Squares of differential operators for a position-dependent mass

(a) On the line, with p = −i d/dx, let H = px²p + p² + 3x⁴ − (1/2)x². Enclose E₀, the infimum of ⟨H⟩.
(b) As in (a), with H = px²p + p² + 4x⁴ − (1/2)x².
(c) As in (a), with H = px²p + p² + 6x⁴ − (1/2)x².

Bounds are rounded outwards (lower ones down, upper ones up). Gaps and percentages come from the rounded numbers as printed.

(a) H is real, so take ψ real. Products are reduced by parts: ∫fψψ′ = −½∫f′ψ².

The squares
  3‖x²ψ − (1/3)ψ‖² = ⟨3x⁴ − 2x² + 1/3⟩
  ‖xψ′‖² = ⟨px²p⟩
  ‖ψ′ + (6/5)xψ‖² = ⟨p² + (36/25)x² − 6/5⟩
  (3/50)‖xψ‖² = ⟨(3/50)x²⟩
add up to ⟨H − 13/15⟩, so E₀ ≥ 13/15 > 0.8666.

Mixing xψ′ into the squares does better:
  3‖x²ψ + (9/16)xψ′ + (1/24)ψ‖² = ⟨(243/256)px²p + 3x⁴ − (77/16)x² − 25/384⟩
  (13/256)‖xψ′ + (6/13)ψ‖² = ⟨(13/256)px²p − 21/1664⟩
  ‖ψ′ + (33/16)xψ‖² = ⟨p² + (1089/256)x² − 33/16⟩
  (15/256)‖xψ‖² = ⟨(15/256)x²⟩
These add up to ⟨H − 2671/1248⟩, so E₀ ≥ 2671/1248 > 2.1402.

The state e^(−x²) has ⟨px²p⟩ = 3/4, ⟨p²⟩ = 1, ⟨x⁴⟩ = 3/16 and ⟨x²⟩ = 1/4, so E₀ ≤ 3/4 + 1 + 9/16 − 1/8 = 35/16 = 2.1875.

So 2.1402 ≤ E₀ ≤ 2.1875, a gap of 2.8% of the height above the least value of H's Weyl symbol (1.71). Numerically (uncertified) E₀ ≈ 2.18463. On the same scale the lower bounds 0.8666 and 2.1402 miss it by 77% and 2.6%, and the upper by 0.17%.

(b) The squares
  4‖x²ψ − (5/12)ψ‖² = ⟨4x⁴ − (10/3)x² + 25/36⟩
  ‖xψ′‖² = ⟨px²p⟩
  ‖ψ′ + (5/3)xψ‖² = ⟨p² + (25/9)x² − 5/3⟩
  (1/18)‖xψ‖² = ⟨(1/18)x²⟩
add up to ⟨H − 35/36⟩, so E₀ ≥ 35/36 > 0.9722.

Mixing xψ′ into the squares does better:
  4‖x²ψ + (1/2)xψ′‖² = ⟨px²p + 4x⁴ − 6x²⟩
  ‖ψ′ + (7/3)xψ‖² = ⟨p² + (49/9)x² − 7/3⟩
  (1/18)‖xψ‖² = ⟨(1/18)x²⟩
These add up to ⟨H − 7/3⟩, so E₀ ≥ 7/3 > 2.3333.

The state e^(−7x²/6) has ⟨px²p⟩ = 3/4, ⟨p²⟩ = 7/6, ⟨x⁴⟩ = 27/196 and ⟨x²⟩ = 3/14, so E₀ ≤ 3/4 + 7/6 + 27/49 − 3/28 = 347/147 < 2.3606.

So 2.3333 ≤ E₀ ≤ 2.3606, a gap of 1.5% of the height above the least value of H's Weyl symbol (1.87). Numerically (uncertified) E₀ ≈ 2.35463. On the same scale the lower bounds 0.9722 and 2.3333 miss it by 74% and 1.1%, and the upper by 0.32%.

(c) The squares
  6‖x²ψ − (5/18)ψ‖² = ⟨6x⁴ − (10/3)x² + 25/54⟩
  ‖xψ′‖² = ⟨px²p⟩
  ‖ψ′ + (5/3)xψ‖² = ⟨p² + (25/9)x² − 5/3⟩
  (1/18)‖xψ‖² = ⟨(1/18)x²⟩
add up to ⟨H − 65/54⟩, so E₀ ≥ 65/54 > 1.203.

Mixing xψ′ into the squares does better:
  6‖x²ψ + (13/32)xψ′ + (11/960)ψ‖² = ⟨(507/512)px²p + 6x⁴ − (287/40)x² − 4169/153600⟩
  (5/512)‖xψ′ − (3/10)ψ‖² = ⟨(5/512)px²p + 39/10240⟩
  ‖ψ′ + (41/16)xψ‖² = ⟨p² + (1681/256)x² − 41/16⟩
  (139/1280)‖xψ‖² = ⟨(139/1280)x²⟩
These add up to ⟨H − 3103/1200⟩, so E₀ ≥ 3103/1200 > 2.585.

The state e^(−5x²/4) has ⟨px²p⟩ = 3/4, ⟨p²⟩ = 5/4, ⟨x⁴⟩ = 3/25 and ⟨x²⟩ = 1/5, so E₀ ≤ 3/4 + 5/4 + 18/25 − 1/10 = 131/50 = 2.62.

So 2.585 ≤ E₀ ≤ 2.620, a gap of 1.6% of the height above the least value of H's Weyl symbol (2.13). Numerically (uncertified) E₀ ≈ 2.6187. On the same scale the lower bounds 1.203 and 2.585 miss it by 66% and 1.6%, and the upper by 0.061%.